Ground state of 24 particles with the logarithmic repulsion −ln r on a spherical cap

24 identical classical particles lie on the part z ≥ −1/2 of the sphere ρ² + z² = 1 (ρ is the distance from the z axis). Each of the 276 pairs adds v = −ln r, with r the straight-line distance. Enclose the lowest energy E₀ over all configurations.

Bounds, including the cost of any other n, are rounded outwards (lower ones down, upper ones up). Gaps come from the printed bounds.

The tangent in r² at r = 1.44 gives v ≥ 0.13535 − 0.24113r² (rounded outwards). All points lie in a ball of squared radius 1, so Σ_pairs r² ≤ 576, and E₀ ≥ −101.6. A regular 24-gon at ρ = 1 has the distances 0.261, 0.518, 0.765, 1, 1.218, 1.414, 1.587, 1.732, 1.848, 1.932, 1.983, 2. Unrounded, they give v = 1.343, 0.6585, 0.2674, 0, −0.1968, −0.3466, −0.4617, −0.5493, −0.6140, −0.6585, −0.6846, −0.6931, so E₀ ≤ −38.1.

The best of 600 numerical descents (point group Cs), with its particles grouped by place on the meridian, and with distances and energies from the unrounded positions:
particles | ρ | z | azimuths φ (°) | nearest r | Σv within
1 | 0.005 | 1 | 126 | 0.724 | 0
5 | 0.67 to 0.68 | 0.73 to 0.74 | 54 126 197 269 342 | 0.67 to 0.69 | −0.1028
8 | 0.98 to 0.99 | 0.13 to 0.21 | 34 81 126 170 217 261 306 351 | 0.67 to 0.75 | −7.8883
10 | 0.866 | −0.5 | 0 36 71 107 144 180 215 251 288 324 | 0.53 to 0.54 | −5.0381
Pairs between rows add 1.6082 (1 with 2), −2.0019 (1 with 3), −5.4930 (1 with 4), −7.2147 (2 with 3), −23.9434 (2 with 4), −22.6618 (3 with 4). The total, verified and rounded up, gives E₀ ≤ −72.735.

Let K(x, x′) = Σ_m K_m(s, s′) cos m(φ − φ′), s being the place on the meridian. If each K_m is a positive semidefinite form in a few functions of s, then Σ_ij K, with i = j included, is a sum of squares. Subtracting it and sharing the one-body terms among the pairs gives E₀ ≥ 276 min [v − 2K(x, x′) + W(x) + W(x′)] with W = −K(x, x)/23. With functions adapted to the trial configuration above, a semidefinite program picks K at sampled positions, and the minimum is then bounded rigorously on small cells that cover all positions. Its dual, the relaxed optimum, is a pair distribution that no configuration need have. The table gives its (uncertified) particle count and mean z in zones cut midway between the rows above. Gaps are relative to 24a|v′(a)| = 24.0, with a = 0.676 the median nearest distance.
functions for m = 0, 1, … | relaxed optimum | lower bound | gap | seconds
4 2 2 1 | 0.25 at 0.96, 5.25 at 0.84, 6.68 at 0.22, 11.82 at −0.5 | −82.8 | 42% | 5.5
5 4 3 2 1 1 | 0.78 at 0.98, 4.35 at 0.72, 6.92 at 0.36, 11.95 at −0.5 | −75.56 | 12% | 7.1
7 5 5 4 4 3 2 1 | 0.73 at 0.99, 5.05 at 0.74, 7.61 at 0.22, 10.61 at −0.5 | −73.094 | 1.5% | 10
10 8 7 7 6 5 5 4 3 2 2 1 | 0.94 at 1, 5.06 at 0.74, 7.76 at 0.19, 10.24 at −0.5 | −72.781 | 0.19% | 13
12 11 10 9 9 8 7 7 6 5 5 4 3 2 1 | 0.98 at 1, 5.03 at 0.74, 7.79 at 0.19, 10.2 at −0.5 | −72.770 | 0.15% | 28

A harmonic costs nothing on a thin ring where its own sum vanishes. On the trial's largest row, the unrounded angles give Σ_ij cos m(φ − φ′) = 2×10⁻⁷, 0.003, 0.01, 2×10⁻⁵, 0.004, 5×10⁻⁵, 0.06, 0.05, 0.0002, 99.6, 2×10⁻⁵, 0.12, 0.2, 0.0001 for m = 1 to 14. Of the best kernel's gap of 0.035 (with shares from unrounded values), 37% is the trial's Σ_ij K, led by m = 0 (13%), m = 8 (8%), m = 5 (8%) and m = 3 (4%). Passing from sampled positions to whole cells loses 50%, and the rest is pairs above the minimum.

The number n of particles with z > cos(9π/16) ≈ −0.195 is 14 in the trial and 13.8 in the best kernel's relaxed optimum. Once n is fixed, pairs with two, one or no particles there can have separate minima. For n = 14 a new kernel gives 91 × (−0.261984) + 140 × (−0.262955) + 45 × (−0.268954) ≥ −72.758. One more kernel is made for n = 0 to 13 together and one for n = 15 to 24 together (76 s in all), and each n takes the best bound from any kernel, the earlier ones included:
n | E, at least
0 to 11 | −72.308
12 | −72.484
13 | −72.672
14 | −72.758
15 | −72.555
16 | −72.245
17 to 24 | −71.952
Every ground state thus has n = 14, and any other n costs at least 0.063 more. In all, −72.758 ≤ E₀ ≤ −72.735, a gap of 0.096% against the tangent's 120%.